Three proposed lower bounds for LiHe⁴⁺ at R = 0.6

In atomic units and in the continuum, h = −∇²/2 − 3/r₁ − 2/r₂, with the centres fixed 0.6 apart. E is its lowest level.
Test these claims.
(a) Each centre binds the electron by at most its own 1s energy, so E ≥ −9/2 − 2.
(b) exp(−3r₁ − 2r₂) has the local energy −13/2 − 6·cos θ, with θ the angle at the electron. Where r₁ = r₂ = 0.6, θ = 60°, and the electron is mostly closer, so E ≥ −13/2 − 3.
(c) Give the centres 1/2 and 1/2 of the kinetic energy: E ≥ −(9/2)/(1/2) − 2/(1/2).

Final and intermediate bounds are rounded outwards (lower ones down, upper ones up), with their coefficients and those of P rounded in the safe direction. Gaps come from the printed bounds.

1. A bound that holds. Put ξ = (r₁ + r₂)/0.6, η = (r₂ − r₁)/0.6, x = (1 − η)/2 and ψ = (ξ + c)^σ·e^(βη − pξ)P(x), with σ = 3/(2p) − 1. Then hψ/ψ + 2p²/0.6² = (GP/P − f)/(2r₁r₂), where y = 1/(ξ + c),
f = σ[2pc + σ + 1 − 2(p(c² − 1) + cσ)y + (σ − 1)(c² − 1)y²] and GP = x(1 − x)(4(p² − β²)P + 4βP′ − P″) + (1 − 2x)((2β − 0.6)P − P′).
By Barta's inequality, P > 0 and GP ≥ P·max f prove that h is at least −2p²/R², with R the distance between the centres. P comes from the power series, and a polynomial is nonnegative on [0, 1] if its coefficients' running sums are.
At p = 1.22, σ = 3/2.44 − 1 ≈ 0.22951, and c = 0.9 gives f ≤ 0.787 + 0.012y + 0.034y² ≤ 0.803 for 0 < y ≤ 1/1.9.
With β = 0.5, P = 1 − 0.41x + 0.67x² + 0.06x³ + 0.2x⁴ has GP − 0.803P = 0.007 − 0.00117x + 0.053414x² − 0.010292x³ + 2.089704x⁴ − 1.066496x⁵ − 0.99072x⁶, with running sums 0.007, 0.00583, 0.059244, 0.048952, 2.138656, 1.07216, 0.08144.
So E ≥ −2·1.22²/0.6² = −3721/450 ≥ −8.269.

2. A trial state. Take e^(−1.1ξ)Y with Y = 1 + 0.4η + 0.3η². The volume element is (ξ² − η²)dξ dη. So for charges Z₁ and Z₂ and a decay rate w in ξ, ⟨h⟩ = 2⟨w²(ξ² − 1) + (1 − η²)Y′²/Y² − R(Z₁ + Z₂)ξ − R(Z₁ − Z₂)η⟩/(R²⟨ξ² − η²⟩), with separate averages over ξ and η. The weight e^(−2.2ξ) on ξ > 1 gives ⟨ξ⟩ = 16/11 and ⟨ξ²⟩ = 281/121. Also
Y² = 1 + 0.8η + 0.76η² + 0.24η³ + 0.09η⁴ and (1 − η²)Y′² = 0.16 + 0.48η + 0.2η² − 0.48η³ − 0.36η⁴.
The weight Y² has mean 1907/1500 on |η| < 1, and gives ⟨η⟩ = 472/1907, ⟨η²⟩ = 5231/13349 and ⟨(1 − η²)Y′²/Y²⟩ = 232/1907. So
⟨h⟩ ≈ 2(1.1²·1.3223 + 0.12166 − 3·1.4545 − 0.6·0.24751)/(0.6²(2.3223 − 0.39186)), and ⟨h⟩ ≤ −8.030.

3. The claims.
(a) comes to −6.5, and is false: the trial state lies at least 1.53 below it. Each 1s energy uses the whole kinetic energy, and h has it only once.
(b) comes to −9.5. That's true, as E ≥ −8.269, but the argument fails. Barta's bound needs the least local energy anywhere, however unlikely the place. On the axis beyond either centre θ = 0, which gives −25/2.
(c) comes to −13, and is sound. The best share for the first is 3/5, which gives −25/2.

Result: −8.269 ≤ E ≤ −8.03. Relative to the trial state's total binding, 8.03, the gaps are 3.0% (local energy) and 61.9% (claim (c)).